Raising a lower bound one Pauli string at a time: one N–N σ bond and two lone pairs of the molecule CN1CN1 with its N2–N4 bond stretched to 1.60 Å

The molecule C₂H₆N₂ (SMILES CN1CN1, with its heavy atoms numbered from the left), with its N2–N4 bond stretched from 1.45 to 1.60 Å. We keep 6 electrons in 4 delocalized RHF/6-31G* orbitals, named by their main parts, and freeze the other 26. Filled in the mean field: 1 = σ(N2–N4) + sp(N2) + sp(N4), 2 = sp(N2) − sp(N4), 3 = σ(N2–N4) − sp(N2) − sp(N4). Empty: 4 = σ*(N2–N4).

With 3 up and 3 down electrons there are 16 determinants, which fit in 4 qubits. Qubits 1 and 2 say which orbital has no up electron, as 00, 10, 01 or 11 for orbitals 1 to 4, and qubits 3 and 4 say which has no down electron. In Pauli strings, with rounded coefficients in millihartree and without its constant or any very small terms, H is defined as the average of this sum and its image under the exchange of qubits 1 ↔ 3 and 2 ↔ 4:
11 X1 + 282 Z1 − 4 X2 + 400 Z2 − 5 X1X2 + 2 X1Z2 − 17 Y1Y2 + 11 Z1X2 − 169 Z1Z2 + 70 X1X3 + 3 X1Z3 + 3 Z1Z3 − 6 X1X4 + 6 X1Z4 + 5 Z1X4 + 5 Z1Z4 + 22 X2X4 + 11 X2Z4 + 11 Z2Z4 − 21 X1X2X3 + 7 X1Z2X3 + 2 X1Z2Z3 − 181 Y1Y2X3 − 5 Y1Y2Z3 + 2 Z1X2X3 + 3 Z1X2Z3 + 3 Z1Z2Z3 + 6 Y1Y2X4 − 7 Y1Y2Z4 − 5 Z1X2X4 − 22 Z1X2Z4 + 49 Z1Z2X4 + 7 Z1Z2Z4 + 36 X1X2X3X4 + 7 X1X2X3Z4 + 22 Y1Y2X3X4 + 29 X1Z2X3Z4 − 14 Y1Y2X3Z4 + 120 Y1Y2Y3Y4 − 4 Y1Y2Z3X4 − 3 Y1Y2Z3Z4 + 18 Z1X2Z3X4 + 30 Z1Z2Z3Z4

E₀ is the lowest eigenvalue of this H. Its energy is linear in the moments, the expectation values of Pauli strings. As H is real, we can take the state to be real, so that strings with an odd number of Y's have moment zero. We also average the state over the exchange, so that a string and its image have the same moment. Minimizing ⟨H⟩ over all values of the moments that meet a chosen set of necessary conditions is a semidefinite program, and gives a lower bound (the moment or sum-of-squares hierarchy, or bootstrap).

The conditions that we impose are:
- Box bounds: every moment is within ±1.
- The square O†O has ⟨O†O⟩ ≥ 0 for every real combination O of the operators in a chosen basis, so that their moment matrix ⟨A†B⟩ is positive semidefinite. The basis can hold 1 and any string, times i if it has an odd number of Y's. Products follow from X² = Y² = Z² = 1, XY = iZ, YZ = iX and ZX = iY. A moment enters the program when it first appears in H or in a condition, so a larger basis can bring new unknowns. So we test a candidate on the known part of its matrix, leaving out the operators whose products with it are new moments.

This H is small enough to diagonalize, so we do that first. To make a trial state, we take the main kets of the exact lowest state, and optimize and round their amplitudes. This trial state, which we don't normalize, gives an upper bound. Its kets give the qubits in order, with Z = 1 on 0 and Z = −1 on 1.
ψ = 100|1111⟩ − 9|0000⟩ − 9|0101⟩ − 6|0100⟩ − 6|0001⟩ − 3|1010⟩
Its energy is U ≈ −842.278, and its correlation energy, counted from its first ket, is 30. By the gap we mean U minus the lower bound, and by a gain or loss a rise or fall of the lower bound. We also use E₀ to judge our progress and decide when to stop.

We start with these operators in the basis:
Basis: 1, X1, iY1, Z1, X2, iY2, Z2, X3, iY3, Z3, X4, iY4, Z4
The bound is then −1444.

At each step we look for single operators or small groups that would rule out the current minimizer, and shortlist them, mainly by cheap estimates that use ψ. We try each candidate by solving again, and keep the one that raises the bound most per operator. Those that we show or work through are picked afterwards: the winner, and a sample that favours large gains and violations. Choices are made before rounding, and ties or very near ties are broken arbitrarily. Gains, losses and computed bounds follow from the rounded gaps, so a very small gain or loss shows as zero. Moments, matrix entries, weights and other diagnostics are each rounded from unrounded values, so they can disagree in the last digits, or show as zero when small. Numbers are computed in floating point unless they are called proved. Proved bounds are rounded outwards, and the windows between them come from the printed numbers, as do percentages. By the minimizer we mean the optimal moments, taken near their analytic centre if they aren't unique.

The dual solution is a certificate: it writes ⟨H⟩ as the bound plus nonnegative terms, such as weighted squares. A term's slack is its value in ψ, so the slacks add up to the gap and show where the bound, or ψ, falls short. In a tight certificate, an operator's square can therefore have a large weight only if the operator nearly annihilates ψ. A certificate's split into squares isn't unique, so squares that we quote in different places can come from different splits. In tables, O combines the new operators, and perhaps some already in the basis, so that its square has a negative average at the minimizer.

Step 1. The gap is 602. We try 52 candidates, and show 7.
Terms with most slack, taking at most one from each block: 181(1 − ⟨Y1Y2X3⟩) has 159; 120(1 + ⟨Y1Y2Y3Y4⟩) has 100; 30(1 + ⟨Z1Z2Z3Z4⟩) has 60.
The off-diagonal moments that lower the minimizer's energy most, relative to ψ, are ⟨Y1Y2X3⟩ = 1 (0.12 in ψ; coefficient −181 in ⟨H⟩, counting every term with this moment), ⟨Y1Y2Y3Y4⟩ = −1 (−0.17 in ψ; coefficient 120 in ⟨H⟩), ⟨Z1Z2X4⟩ = −1 (0.00 in ψ; coefficient 49 in ⟨H⟩) and ⟨X1X2X3X4⟩ = −1 (−0.17 in ψ; coefficient 36 in ⟨H⟩).
add | O | ⟨O†O⟩ | in ψ | gain
Z3X4 | Z1 − Z2 + Z3X4 | −3.0 | 1.1 | 32
Y1Y2X3 | Z4 − Y1Y2X3 + 1 | −3.0 | 1.0 | 177
Y1Y2X3, Z1Z2X4, iY1Y2Y3Z4 | X4 + Y1Y2X3 − Z1Z2X4 + iY1Y2Y3Z4 | −8.0 | 0.14 | 381
X1Y3Y4 | Z2 − X1Y3Y4 + 1 | −3.0 | 1.0 | 177
X1Z2Y3Y4 | Z2 − X1Z2Y3Y4 + 1 | −3.0 | 1.0 | 177
Z1X2Z3Z4 | Z3 − Z4 − Z1X2Z3Z4 | −3.0 | 1.1 | 94
Z1Z2Z3X4 | Z1 − Z2 − Z1Z2Z3X4 | −3.0 | 1.1 | 94
We keep Y1Y2X3. The new certificate has Y1Y2X3 in the square of Z2 − 0.64 Y1Y2X3 + 0.51 Z3 + 1.68 + …, with weight 84, and its cross terms with Y1Y2X3 supply all of the coefficient −181 of ⟨Y1Y2X3⟩ in ⟨H⟩.

Step 2. The gap is 425. We try 50 candidates, and show 12.
(a) The minimizer has ⟨Z1Z2Z3Z4⟩ = −1 (0.99 in ψ) and ⟨Z1Z2⟩ = 1.00. For O = Z1 − Z2 − Z1Z3Z4,
⟨O†O⟩ = 3 − 4⟨Z1Z2⟩ + 2⟨Z1Z2Z3Z4⟩ = 3.00 − 4.00 − 2.00 = −3.00, against 1.1 in ψ.
Adding Z1Z3Z4 would bring in the new moments ⟨Z1Z2X3⟩, ⟨X1Y2Y3Z4⟩ and ⟨Z1X2Z3Z4⟩, and constrain ⟨Z1Z2Z3Z4⟩, ⟨Z1X2Z3⟩ and ⟨X1Z2Z3⟩, whose box-bound terms have slack 60 + 3 + 2 = 65. It gains 65.
(b) The minimizer has ⟨Z1X2Z4⟩ = 1 (0.00 in ψ; coefficient −22 in ⟨H⟩), ⟨Z1Z2X4⟩ = −1 (0.00 in ψ; coefficient 49 in ⟨H⟩) and ⟨Z1Z3⟩ = 1.00. For O = Z1 − Z3 − Z1Z2Z3X4,
⟨O†O⟩ = 3 − 2⟨Z1Z3⟩ − 2⟨Z1X2Z4⟩ + 2⟨Z1Z2X4⟩ = 3.00 − 2.00 − 2.00 − 2.00 = −3.00, against 1.0 in ψ.
Adding Z1Z2Z3X4 would bring in the new moments ⟨X1X2Z3Z4⟩, ⟨X1Z2Z3X4⟩ and ⟨Z1X2Z3Z4⟩, and constrain ⟨Z1Z2Z3Z4⟩, ⟨Z1Z2X4⟩, ⟨Z1X2Z4⟩, ⟨Z1X2Z3X4⟩ and ⟨Z1X2Z3⟩, whose box-bound terms have slack 60 + 49 + 22 + 17 + 3 = 151. It gains 98.
Gains from other candidates: iX1Y3 → 24; iY2X3 → 16; iZ3Y4 → 115; Z1X2Z4 → 56; iZ1Z2Y4, Z1Z3Z4 and iZ2Z3Y4 → 148; Z1Z2Z4 → 139; Z2Z3Z4 → 132; X1Z2Y3Y4 → 24; iX1Z2Y3Z4 → 27; iY1Y2Y3Z4 → 125.
We keep Z1Z2Z4. To see why Z1Z2Z4 and Z4 go together, note that Z1Z2Z4|1111⟩ = Z4|1111⟩. So this ket of ψ is annihilated by Z1Z2Z4 − Z4. Its square averages to 0.049 in ψ, against 1.0 for Z1Z2Z4 alone. The new certificate has Z1Z2Z4 in the square of Z1Z2Z4 − 0.62 Z4 − 0.6 Z2 + 0.4 iY4 + …, with weight 61, and its cross terms with Z1Z2Z4 supply all of the coefficient 49 of ⟨Z1Z2X4⟩ in ⟨H⟩.

Step 3. The gap is 285.6. We try 50 candidates, and show 7.
Terms with most slack: 120(1 + ⟨Y1Y2Y3Y4⟩) has 100; the square of Z2 − 0.84 Y1Y2X3 + 0.44 Z3 + 2.2 + … with weight 45 has 32.
Off the diagonal, the energy is lowered most by ⟨Y1Y2Y3Y4⟩ = −1 (−0.17 in ψ; coefficient 120 in ⟨H⟩), ⟨Y1Y2X3⟩ = 0.37 (0.12 in ψ; coefficient −181 in ⟨H⟩) and ⟨X1X2X3X4⟩ = −1 (−0.17 in ψ; coefficient 36 in ⟨H⟩).
The minimizer has ⟨Y1Y2X4⟩ = −1 (0.00 in ψ; coefficient 6 in ⟨H⟩), ⟨Y1Y2Z4⟩ = 1 (0.00 in ψ; coefficient −7 in ⟨H⟩) and ⟨Y1Y2Y3Y4⟩ = −1 (−0.17 in ψ; coefficient 120 in ⟨H⟩). For O = iY1Y2Y4 + 0.6 iY3 + 0.6 X4 + 0.6 Z4,
⟨O†O⟩ = 2.08 + 1.2⟨Y1Y2Y3Y4⟩ − 1.2⟨Y1Y2Z4⟩ + 1.2⟨Y1Y2X4⟩ = 2.08 − 1.20 − 1.20 − 1.20 = −1.52, against 1.9 in ψ.
Adding iY1Y2Y4 would bring in 5 new moments, and constrain ⟨Y1Y2Y3Y4⟩, ⟨Y1Y2Z4⟩ and ⟨Y1Y2X4⟩, whose box-bound terms have slack 100 + 7 + 6 = 113. It gains 86.6.
Other candidates:
add | O | ⟨O†O⟩ | in ψ | gain
X1X2X3 | X1X2X3 + 0.7 Y1Y2X3 + 0.6 X4 − 0.7 | −2.1 | 0.95 | 87.9
iY1Y2Y3 | iY4 + iY1Y2Y3 − 0.6 X4 − 0.6 Y1Y2X3 | −1.6 | 0.19 | 128.1
iY1Y3Y4 | iY2 − 0.7 X2 + 0.7 iY1Y3Y4 | −0.72 | 0.38 | 105.8
X1X2X3Z4 | X2 − iY2 + X1X2X3Z4 | −2.9 | 1.1 | 104.7
iX1X2Y3X4 | Z3 − 0.7 Z4 + 0.7 iX1X2Y3X4 | −0.90 | 0.55 | 99.5
iX1Z2X3Y4 | X4 − iY4 − iX1Z2X3Y4 | −2.9 | 1.1 | 14.1
We keep iY1Y2Y3. Note that iY1Y2Y3|1111⟩ = Y1Y2X3|1111⟩. So this ket of ψ is annihilated by iY1Y2Y3 − Y1Y2X3. Its square averages to 0.091 in ψ, against 1.0 for iY1Y2Y3 alone. The new certificate has iY1Y2Y3 in the square of iY1Y2Y3 − 0.77 Y1Y2X3 + 0.58 iY4 − 0.42 Z3 + …, with weight 103, and its cross terms with iY1Y2Y3 supply all of the coefficient 120 of ⟨Y1Y2Y3Y4⟩ in ⟨H⟩.

Step 4. The gap is 157.5. We try 50 candidates, and show 10.
Terms with most slack: 36(1 + ⟨X1X2X3X4⟩) has 30; 29(1 + ⟨X1Z2X3Z4⟩) has 24.
Off the diagonal, the energy is lowered most by ⟨X1X2X3X4⟩ = −1 (−0.17 in ψ; coefficient 36 in ⟨H⟩), ⟨Y1Y2X3⟩ = 0.28 (0.12 in ψ; coefficient −181 in ⟨H⟩) and ⟨X1Z2X3Z4⟩ = −1 (−0.17 in ψ; coefficient 29 in ⟨H⟩).
The minimizer has ⟨X1X2X3⟩ = 1 (−0.11 in ψ; coefficient −21 in ⟨H⟩), ⟨Z1Z2⟩ = 0.95 and ⟨Y1Y2X3⟩ = 0.28. For O = iX1X2Y3 − 0.8 Z3 + 0.8 iY1Y2Y3,
⟨O†O⟩ = 2.28 − 1.6⟨X1X2X3⟩ − 1.6⟨Z1Z2⟩ − 1.28⟨Y1Y2X3⟩ = 2.28 − 1.60 − 1.52 − 0.36 = −1.20, against 0.75 in ψ.
Adding iX1X2Y3 would bring in the new moment ⟨X1X2Z3⟩, and constrain ⟨X1X2X3⟩, whose box-bound term has slack 23. It gains 26.7.
Other candidates:
add | O | ⟨O†O⟩ | in ψ | gain
X1X2, X3X4 | X1X2 − 0.6 X3 + 0.6 X3X4 + 0.6 Z1Z2Z4 | −1.5 | 2.0 | 37.8
X1Z2Z3 | X1Z2Z3 − 0.6 iY1 + 0.6 iY3 + 0.6 | −1.7 | 1.0 | 12.6
Z1X2Z3 | Z1X2Z3 − 0.6 iY2 + 0.6 iY1Y2Y3 + 0.6 | −1.7 | 1.0 | 30.3
X1X3X4 | iY4 − X1X3X4 − 0.7 X4 + 0.6 | −2.2 | 1.7 | 65.6
X1X3Z4 | Z2 + X1X3Z4 + 1 | −2.9 | 1.1 | 63.3
X1X2X3Z4 | X2 − iY2 + X1X2X3Z4 | −2.9 | 1.1 | 88.2
iX1X2Y3X4 | Z3 + 0.7 iX1X2Y3X4 + 0.7 | −0.68 | 0.41 | 27.8
iX1Y2X3Z4 | X2 − iY2 − iX1Y2X3Z4 | −2.9 | 1.1 | 28.3
X1Z2X3X4 | X4 − iY4 + X1Z2X3X4 | −2.9 | 1.1 | 94.0
We keep X1Z2X3X4. The new certificate has X1Z2X3X4 in the square of Z4 − 0.61 X1Z2X3X4 − 0.56 iY2 − 0.54 Z3 + …, with weight 53, and its cross terms with X1Z2X3X4 supply all of the coefficient 36 of ⟨X1X2X3X4⟩ in ⟨H⟩.

Step 5. The gap is 63.5. We try 50 candidates, and show 10.
Off the diagonal, the energy is lowered most by ⟨Y1Y2X3⟩ = 0.27 (0.12 in ψ; coefficient −181 in ⟨H⟩), ⟨X1Z2X3Z4⟩ = −0.72 (−0.17 in ψ; coefficient 29 in ⟨H⟩) and ⟨X1X3⟩ = −0.36 (−0.17 in ψ; coefficient 70 in ⟨H⟩).
The minimizer has ⟨Y1Y2Z4⟩ = 1 (0.00 in ψ; coefficient −7 in ⟨H⟩), ⟨Y1Y2Z3Z4⟩ = 1 (0.00 in ψ; coefficient −3 in ⟨H⟩) and ⟨Z1⟩ = −0.89. For O = Z3 − Y1Y2Z3Z4 + 1,
⟨O†O⟩ = 3 − 2⟨Y1Y2Z4⟩ + 2⟨Z1⟩ − 2⟨Y1Y2Z3Z4⟩ = 3.00 − 2.00 − 1.78 − 2.00 = −2.78, against 1.1 in ψ.
Adding Y1Y2Z3Z4 would bring in the new moment ⟨X1X2Z3⟩, and constrain ⟨Y1Y2Z4⟩, ⟨Y1Y2Z3X4⟩ and ⟨Y1Y2Z3Z4⟩, whose box-bound terms have slack 7 + 4 + 3 = 14. It gains 14.0.
Other candidates:
add | O | ⟨O†O⟩ | in ψ | gain
X3Z4 | X3Z4 − Y1Y2X3 + iY1Y2Y3 | −2.8 | 1.1 | 16.0
iZ1X2Y3 | iZ1X2Y3 + 0.8 X1Z2X3X4 − 0.7 iY4 − 0.6 Y1Y2X3 | −3.0 | 2.2 | 11.8
Y1Y2Z4 | Z3 − Y1Y2Z4 + 1 | −2.8 | 1.1 | 17.2
iZ1Y3X4 | iZ1Y3X4 − 0.7 X3 + 0.7 Z1Z2Z4 | −0.86 | 2.0 | 10.4
iY2Y3Y4 | X2 + iY2Y3Y4 − 0.6 iY2 + 0.6 Z2 | −1.7 | 1.5 | 12.1
iY2Z3Z4 | iY2Z3Z4 − 0.6 iY1 − 0.6 iY2 + 0.6 Z1Z2Z4 | −1.5 | 0.93 | 6.5
X1X2X3Z4 | X1X2X3Z4 − 0.9 Y1Y2X3 − 0.6 X2 + 0.4 X1Z2X3X4 | −0.67 | 0.35 | 19.9
X1Z2Y3Y4 | X1 − iY1 − X1Z2Y3Y4 | −2.8 | 1.1 | 23.6
Y1Y2X3Z4 | X3 − iY3 − Y1Y2X3Z4 | −2.8 | 1.1 | 18.5
We keep X1Z2Y3Y4. Note that X1Z2Y3Y4|1111⟩ = −X1Z2X3X4|1111⟩. So this ket of ψ is annihilated by X1Z2Y3Y4 + X1Z2X3X4. Its square averages to 0.049 in ψ, against 1.0 for X1Z2Y3Y4 alone. The new certificate has X1Z2Y3Y4 in the square of X1Z2Y3Y4 + 0.76 X1Z2X3X4 − 0.61 Y1Y2X3 + 1.04 + …, with weight 40.

Step 6. The gap is 39.9. We try 50 candidates, and show 11.
Terms with most slack: the square of iY4 − 0.81 X4 − 0.68 X1Z2Y3Y4 − 1.04 + … with weight 44 has 9; 6.0(1 + ⟨Y1Y2X4⟩) has 6.
Off the diagonal, the energy is lowered most by ⟨Y1Y2X3⟩ = 0.26 (0.12 in ψ; coefficient −181 in ⟨H⟩), ⟨Y1Y2Y3Y4⟩ = −0.27 (−0.17 in ψ; coefficient 120 in ⟨H⟩), ⟨X1X3⟩ = −0.33 (−0.17 in ψ; coefficient 70 in ⟨H⟩) and ⟨Y1Y2X4⟩ = −1 (0.00 in ψ; coefficient 6 in ⟨H⟩).
The minimizer has ⟨Y1Y2Z3X4⟩ = 1 (0.00 in ψ; coefficient −4 in ⟨H⟩) and ⟨Z1Z2Z4⟩ = −0.96. For O = Z1Z2Z4 − Y1Y2Z3X4 + 1.4,
⟨O†O⟩ = 3.96 + 2.8⟨Z1Z2Z4⟩ − 2.8⟨Y1Y2Z3X4⟩ = 3.96 − 2.69 − 2.80 = −1.53, against 1.2 in ψ.
Adding Y1Y2Z3X4 would constrain ⟨Y1Y2X4⟩ and ⟨Y1Y2Z3X4⟩, whose box-bound terms have slack 6.0 + 4.0 = 10.0. It gains 11.5.
Other candidates:
add | O | ⟨O†O⟩ | in ψ | gain
Y1Y2 | Y1Y2 + 0.7 X4 − 0.7 X1Z2Y3Y4 | −0.82 | 2.0 | 12.2
Z1X2, Y1Y2X4, X1Z2Z3X4 | Z3 + Z1X2 − Y1Y2X4 − X1Z2Z3X4 | −4.0 | 4.1 | 23.4
Z3X4 | Z3X4 + 0.6 X1 + 0.6 Z1 + 0.5 iY4 | −1.4 | 1.0 | 8.9
iY1Y2Y3X4 | X1Z2X3X4 − iY1Y2Y3X4 − 0.6 iY3 + 0.6 X1Z2Y3Y4 | −1.7 | 1.6 | 15.5
X1Z2X3 | X1Z2X3 − 0.9 iY1Y2Y3 − 0.6 iY3 + 0.6 Y1Y2X3 | −1.5 | 1.6 | 15.5
Z1X2X3 | Z1X2X3 − 0.6 iY3 − 0.6 iY1Y2Y3 + 0.6 X1Z2X3X4 | −1.6 | 2.1 | 11.8
iZ1X2Y3 | iZ1X2Y3 + 0.7 X1Z2X3X4 − 0.6 iY4 − 0.6 Y1Y2X3 | −2.0 | 2.0 | 11.6
Y1Y2X4 | Z3 − Y1Y2X4 − 0.7 X1Z2X3X4 − 0.6 Z2 | −1.8 | 1.6 | 14.6
Z1Z3X4 | Z1Z3X4 + 0.6 iY1 − 0.6 iY4 + 0.6 | −1.5 | 0.93 | 6.0
iY2Y3Y4 | Z2 + 0.7 iY2Y3Y4 + 0.7 | −0.75 | 0.61 | 5.8
We keep iY1Y2Y3X4.

If a square averages to −v at the minimizer, forcing it up to zero should raise the bound by about kv²/2, where k is its stiffness. A new operator often gains more than that, since it allows other squares too. One extra solve gives the stiffness of every square: 1/k = gᵀ(∇²Φ)⁻¹g, where g is the gradient of that average with respect to the independent moments, and Φ = −μ Σ log det is the interior-point solver's barrier, summed over the blocks and scalar inequalities, at the central path's point with μ = gap/200. These estimates can be a poor guide, so we leave them out at steps where box bounds account for much of the gap.

Step 7. The gap is 24.40. We try 50 candidates, and show 13.
Terms with most slack: the square of Z3 − 0.92 X3 − 0.82 X1 + 1.79 + … with weight 15 has 8; 2.0(1 + ⟨X1Z2Z3⟩) has 2.0; 2.0(1 + ⟨Z1X2X3⟩) has 2.0.
(a) The minimizer has ⟨X1Z2Z3⟩ = −1 (0.00 in ψ; coefficient 2 in ⟨H⟩), ⟨Z1⟩ = −0.90 and ⟨X1Z2⟩ = 0.03. For O = iY1 − 0.7 X1 − 0.7 X1X3Z4,
⟨O†O⟩ = 1.98 + 1.4⟨Z1⟩ + 1.4⟨X1Z2Z3⟩ + 0.98⟨X1Z2⟩ = 1.98 − 1.26 − 1.40 + 0.03 = −0.65, against 0.64 in ψ.
Adding X1X3Z4 would bring in the new moments ⟨Z1Z2X3⟩ and ⟨Z1Y2Z3Y4⟩, and give the enlarged matrix the lowest eigenvalue −0.49, whose eigenvector's square has stiffness 68, which suggests a gain of 8.2. It gains 11.31.
(b) The minimizer has ⟨Z1X2X3⟩ = −1 (0.00 in ψ; coefficient 2 in ⟨H⟩), ⟨Y1Y4⟩ = −0.01 and ⟨Z1Z2Z3⟩ = −1. For O = X1Z2Z3 − 0.6 iY1 + 0.6 iY1Y2Y3 + 0.6,
⟨O†O⟩ = 2.08 + 1.2⟨Z1Z2Z3⟩ + 1.2⟨Z1X2X3⟩ + 1.2⟨X1Z2Z3⟩ − 0.72⟨Y1Y4⟩ = 2.08 − 1.20 − 1.20 − 1.20 + 0.01 = −1.51, against 0.91 in ψ.
Adding X1Z2Z3 would bring in the new moments ⟨X1X2Z3⟩ and ⟨X1X2Z3X4⟩, and give eigenvalue −1.0 and stiffness 45, so we expect 23. It gains 4.17.
Gains from other candidates: Y1Y2 and Z1X2Z3 → 9.87; iZ2Y3 → 4.87; Z3X4 → 8.75; Z1Z2Z3 → 4.52; iZ1Y3Z4 → 2.43; X2Y3Y4 → 4.33; iZ2Z3Y4 → 9.95; X1Z2Z3X4 → 3.53; X1Z2Z3Z4 → 4.74; Y1X2Y3X4 → 5.69; Y1Y2Y3Y4 → 9.31.
We keep X1X3Z4. The new certificate has X1X3Z4 in the square of Z4 − 0.78 Z3 + 0.4 iY4 + 0.35 X1X3Z4 + …, with weight 55, and its cross terms with X1X3Z4 supply 38 of the coefficient 70 of ⟨X1X3⟩ in ⟨H⟩.

Step 8. The gap is 13.09. We try 51 candidates, and show 9.
Terms with most slack: the square of Z4 + 0.57 iY1Y2Y3 − 0.54 Y1Y2X3 + 1.4 + … with weight 39 has 4.8; 2.0(1 + ⟨Z1X2X3⟩) has 2.0.
Off the diagonal, the energy is lowered most by ⟨Y1Y2X3⟩ = 0.150 (0.121 in ψ; coefficient −181 in ⟨H⟩), ⟨X1X3⟩ = −0.24 (−0.17 in ψ; coefficient 70 in ⟨H⟩), ⟨Y1Y2X4⟩ = −0.60 (0.00 in ψ; coefficient 6 in ⟨H⟩) and ⟨Y1Y2Z4⟩ = 0.45 (0.00 in ψ; coefficient −7 in ⟨H⟩).
add | lowest eigenvector of the enlarged matrix | eigenvalue −v | eigenvector's square in ψ | k | kv²/2 | gain
X1X4 | 0.8 Z3 + 0.5 X1X4 − 0.2 Z4 + 0.2 + … | −0.54 | 0.28 | 75 | 11 | 2.35
iZ2Y3 | 0.6 iZ2Y3 − 0.5 X1Z2X3X4 + 0.3 iY3 − 0.3 X1Z2Y3Y4 + … | −0.74 | 0.16 | 57 | 16 | 5.95
X1X2X3 | 0.6 X1X2X3 − 0.6 iY1 + 0.3 X1 + 0.3 iY1Y2Y3 + … | −0.70 | 0.12 | 84 | 21 | 4.37
Z1X2Z3 | 0.6 Z1X2Z3 + 0.6 iY3 − 0.3 X3 − 0.3 iY2 + … | −0.69 | 0.14 | 84 | 20 | 2.90
iZ1Y2X3 | 0.6 iZ1Y2X3 + 0.6 Z2 + 0.4 iY1Y2Y3X4 − 0.2 Z4 + … | −0.90 | 0.64 | 33 | 13 | 2.87
Y1Y2X4 | 0.6 Y1Y2X4 + 0.5 X1Z2X3X4 − 0.3 Z3 + 0.3 + … | −0.69 | 0.41 | 37 | 8.8 | 6.76
X1Z2Z3X4 | 0.6 X1Z2Z3X4 + 0.6 Z2 + 0.4 iY1Y2Y3X4 − 0.2 Z4 + … | −0.86 | 0.64 | 34 | 13 | 2.39
iY1X2X3X4 | 0.6 iY1Y2Y3X4 + 0.5 iY1X2X3X4 − 0.3 Z4 + 0.3 Z1 + … | −0.34 | 0.11 | 140 | 8.1 | 3.51
Y1Y2Y3Y4 | 0.7 iY1Y2Y3X4 + 0.5 Y1Y2Y3Y4 + 0.2 Z1 + 0.2 Z2 + … | −0.30 | 0.17 | 210 | 9.5 | 4.82
We keep Y1Y2X4.

Step 9. The gap is 6.33. We try 50 candidates, and show 12.
Terms with most slack: the square of Z4 − 0.56 Z1Z2Z4 − 0.54 iY4 + 1.54 + … with weight 32 has 2.3.
The minimizer has ⟨X1Y2Y3X4⟩ = −0.13 (0.18 in ψ; coefficient 0 in ⟨H⟩), ⟨Z2⟩ = −0.96 and ⟨Y1Y2X3X4⟩ = 0.19. For O = X2 − iY2 + iX1Z2Y3X4 + X1Z2Y3Y4,
⟨O†O⟩ = 4 + 4⟨Z2⟩ + 2⟨X1Y2Y3X4⟩ − 2⟨Y1Y2X3X4⟩ = 4.00 − 3.84 − 0.26 − 0.38 = −0.48, against 0.10 in ψ.
Adding iX1Z2Y3X4 would give eigenvalue −0.19 and stiffness 340, so we expect 6.1. It gains 3.80.
Gains from other candidates: iZ1Y2 → 3.53; Z1X4 → 2.72; Z2X4 → 3.41; X1Y2Y3 → 1.76; iY1X2X3 → 3.24; X1Z3Z4 → 0.69; iZ2Z3Y4 → 3.32; iX1Y2X3X4 → 3.14; Y1X2Y3X4 → 2.60; iY1X2Y3Y4 → 2.55; Y1Z2X3Y4 → 3.17.
We keep iX1Z2Y3X4. Note that iX1Z2Y3X4|1111⟩ = X1Z2X3X4|1111⟩. So this ket of ψ is annihilated by iX1Z2Y3X4 − X1Z2X3X4. Its square averages to 0.091 in ψ, against 1.0 for iX1Z2Y3X4 alone. The new certificate has iX1Z2Y3X4 in the square of iX1Z2Y3X4 − 0.71 X1Z2X3X4 + 0.67 Z2 + 0.49 X4 + …, with weight 36.

Step 10. The gap is 2.530. We try 50 candidates, and show 8.
add | eigenvector | −v | in ψ | k | kv²/2 | gain
iZ1Y2 | 0.6 iZ1Y2 − 0.4 Y1Y2X3 + 0.4 iY2 − 0.3 iX1Z2Y3X4 + … | −0.034 | 0.0027 | 1100 | 0.64 | 1.714
iX1X2Y3 | 0.6 Y1Y2X3 + 0.6 iX1X2Y3 − 0.3 X1Z2Y3Y4 − 0.2 Z3 + … | −0.039 | 0.0027 | 660 | 0.50 | 0.521
iZ1Y2Z3 | 0.6 iZ1Y2Z3 − 0.5 X2 − 0.3 iY1Y2Y3 + 0.3 Y1Y2X3 + … | −0.052 | 0.0026 | 650 | 0.88 | 1.488
X1Y2Y4 | 0.6 Z3 + 0.5 X1Y2Y4 − 0.5 Y1Y2X4 − 0.2 Z1 + … | −0.088 | 0.016 | 14 | 0.054 | 0.156
iX1X3Y4 | 0.5 iX1X3Y4 + 0.5 iY4 − 0.4 X4 + 0.3 iX1Z2Y3X4 + … | −0.034 | 0.0025 | 1600 | 0.92 | 1.160
X1Y2Z3Y4 | 0.6 X1Y2Z3Y4 + 0.5 Y1Y2X4 − 0.2 X1X3Z4 + 0.5 + … | −0.14 | 0.024 | 12 | 0.12 | 0.257
iY1X2Y3Y4 | 0.5 iY1X2Y3Y4 − 0.5 iY1Y2Y3X4 + 0.3 iY3 − 0.3 iY1 + … | −0.057 | 0.016 | 50 | 0.081 | 0.354
iY1Y2Z3Y4 | 0.5 Z1 + 0.5 iY1Y2Z3Y4 + 0.4 Y1Y2X4 − 0.3 Z2 + … | −0.15 | 0.027 | 10 | 0.11 | 0.176
We keep iZ1Y2. Note that iZ1Y2|1111⟩ = −iY2|1111⟩. So this ket of ψ is annihilated by iZ1Y2 + iY2. Its square averages to 0.091 in ψ, against 1.0 for iZ1Y2 alone. The new certificate has iZ1Y2 in the square of iY2 + 0.97 iZ1Y2 − 0.62 Y1Y2X3 + 1.35 + …, with weight 35, and its cross terms with iZ1Y2 supply 42 of the coefficient 70 of ⟨X1X3⟩ in ⟨H⟩.

Step 11. The gap is 0.816. We try 50 candidates, and show 14.
(a) The minimizer has ⟨Z1Z2Z3⟩ = −1 (−0.975 in ψ), ⟨Z2Z4⟩ = 0.98, ⟨Y1Y2X3X4⟩ = 0.18 and ⟨X1Y2Y3X4⟩ = 0.17. For O = Z2Z3 + 0.5 Z1 + 0.5 Z1Z2Z4 − 0.2 iY1Y2Y3X4,
⟨O†O⟩ = 1.54 + 2⟨Z1Z2Z3⟩ + 0.5⟨Z2Z4⟩ − 0.2⟨X1Y2Y3X4⟩ − 0.2⟨Y1Y2X3X4⟩ = 1.540 − 2.000 + 0.490 − 0.034 − 0.036 = −0.040, against 0.010 in ψ.
Adding Z2Z3 would give eigenvalue −0.038 and stiffness 360, so we expect 0.26. It gains 0.399.
(b) For O = X4 − iZ1Z3Y4 − 0.2 Y1Y2X3,
⟨O†O⟩ = 2.04 + 2⟨Z1Z2Z3⟩ − 0.4⟨Y1Y2X3X4⟩ = 2.040 − 2.000 − 0.072 = −0.032, against 0.017 in ψ.
Adding iZ1Z3Y4 would bring in the new moments ⟨X1Y2X3Y4⟩ and ⟨Y1Z2Y3Z4⟩, and give eigenvalue −0.026 and stiffness 1100, so we expect 0.37. It gains 0.108.
Gains from other candidates: Z1Z3 → 0.324; iY1X4, iX1Z3Y4 and iZ1Y2Z3Z4 → 0.493; Z3Z4 → 0.324; iZ1X2Y3 → 0.374; Z1Z2X3 → 0.269; X1Z3Z4 → 0.309; Z1Z3X4 → 0.195; X1X2X3X4 → 0.162; iY1X2Z3X4 → 0.266; iY1Y2Z3Y4 → 0.235; Y1Z2X3Y4 → 0.134; Z1Z2Z3Z4 → 0.314.
We keep Z2Z3.

Step 12. The gap is 0.417. We try 51 candidates, and show 6.
add | eigenvector | −v | in ψ | k | kv²/2 | gain
Z2X3 | 0.6 Z2X3 + 0.4 iZ1Y2 − 0.3 iX1Z2Y3X4 + 0.3 X3 + … | −0.048 | 0.0042 | 76 | 0.088 | 0.090
Y2Y4 | 0.6 X1Z2X3X4 − 0.4 iX1Z2Y3X4 − 0.4 iY1Y2Y3 − 0.1 Y2Y4 + … | −0.0037 | 0.0029 | 8100 | 0.055 | 0.096
iZ1X2Y3 | 0.6 Z3 − 0.4 iY4 + 0.3 X1Z2Y3Y4 + 0.07 iZ1X2Y3 + … | −0.0037 | 0.0043 | 6200 | 0.042 | 0.147
iX1Y2Z3X4 | 0.5 iX1Y2Z3X4 − 0.5 Y1Y2X4 + 0.4 iY2 − 0.3 Z1Z2Z4 + … | −0.046 | 0.0023 | 59 | 0.062 | 0.078
iY1X2X3X4 | 0.4 X1Z2X3X4 + 0.4 iY1X2X3X4 + 0.4 Z1 + 0.4 iY1Y2Y3X4 + … | −0.0028 | 0.0025 | 10000 | 0.039 | 0.068
Y1X2Z3Y4 | 0.6 Z3 − 0.5 Y1X2Z3Y4 − 0.5 Y1Y2X4 − 0.2 + … | −0.035 | 0.0046 | 23 | 0.014 | 0.091
We keep iZ1X2Y3.

Step 13. The gap is 0.270. We try 51 candidates, and show 9.
Terms with most slack: the square of iY4 − 0.92 X4 + 0.62 Z4 + 0.81 + … with weight 101 has 0.15.
add | eigenvector | −v | in ψ | k | kv²/2 | gain
Y1Y2, iX1Y2Z3 | 0.5 Y1Y2 − 0.5 iX1Y2Z3 − 0.5 Z1Z2Z4 − 0.3 iY4 + … | −0.044 | 0.0010 | 38 | 0.037 | 0.096
iY1Z4 | 0.5 iY1Z4 + 0.5 X1Z2X3X4 + 0.5 X1 − 0.3 iX1Z2Y3X4 + … | −0.020 | 0.0019 | 100 | 0.020 | 0.073
iZ2Y3 | 0.5 iZ2Y3 − 0.4 iY4 + 0.4 X4 + 0.3 Z2Z3 + … | −0.0093 | 0.0026 | 660 | 0.029 | 0.057
iX1X2Y4 | 0.5 iX1X2Y4 + 0.5 Y1Y2X4 − 0.4 Z2Z3 − 0.4 X4 + … | −0.044 | 0.0052 | 27 | 0.026 | 0.053
X1Z2Z4 | 0.6 X1Z2Z4 + 0.5 iY2 − 0.3 X1 − 0.3 X1Z2X3X4 + … | −0.041 | 0.0037 | 39 | 0.033 | 0.061
Y1X2Y4 | 0.4 Y1Y2X4 − 0.4 Y1X2Y4 − 0.4 X4 + 0.4 iY4 + … | −0.011 | 0.0024 | 590 | 0.036 | 0.060
Z1X2Z4 | 0.7 Z1X2Z4 + 0.4 iY1 − 0.4 X1 + 0.3 iZ1Y2 + … | −0.023 | 0.0082 | 83 | 0.022 | 0.037
X1Z3Z4 | 0.6 X1Z3Z4 − 0.4 X1Z2Y3Y4 − 0.4 X1 − 0.4 X1Z2X3X4 + … | −0.045 | 0.0040 | 21 | 0.021 | 0.057
iY1X2Z3X4 | 0.5 Z1Z2Z4 − 0.5 iY1X2Z3X4 + 0.4 Y1Y2X4 + 0.3 Y1Y2X3 + … | −0.043 | 0.0044 | 18 | 0.017 | 0.053
We keep iY1Z4. The new certificate has iY1Z4 in the square of iZ1Y2 − 0.63 Z1 − 0.57 iY1Z4 − 0.54 X1 + …, with weight 7.9, and its cross terms with iY1Z4 supply 5.7 of the coefficient 6 of ⟨X1Z4⟩ in ⟨H⟩.

With 13 operators added, the bound is −842.475 and the gap is 0.197. We stop here, because little is left to gain in this way.

Putting every allowed operator into the basis would leave a gap of 0.155.

The sum-of-squares certificate for the conditions that we chose, rounded to rational numbers and verified in exact arithmetic, proves E₀ ≥ −842.475. These are some of its main squares:
weight | operator | slack
95 | iY4 − 0.9 X4 + 0.71 Z4 + 0.63 + … | 0.081
57 | iY2 + 0.86 iZ1Y2 + 0.36 Z1 + 0.32 Z3 + … | 0.023
34 | X1Z2Y3Y4 + 0.58 iX1Z2Y3X4 + 0.42 Z1 + 1.19 + … | 0.037
33 | Z4 − 0.69 Z1Z2Z4 + 0.59 Z1 + 0.98 + … | 0.029
15 | Z3 + 0.97 Z2Z3 + 0.63 Z2 + 1.09 + … | 0.015
11 | Z1 − 0.52 Z2 − 0.48 iZ1Y2 + 0.56 + … | 0.008

With the trial state, we have proved −842.475 ≤ E₀ ≤ −842.277, a window of 0.198, or 0.66% of ψ's correlation energy. Our earlier diagonalization gave E₀ ≈ −842.433, so the lower bound is off by 0.042 and the upper by 0.156.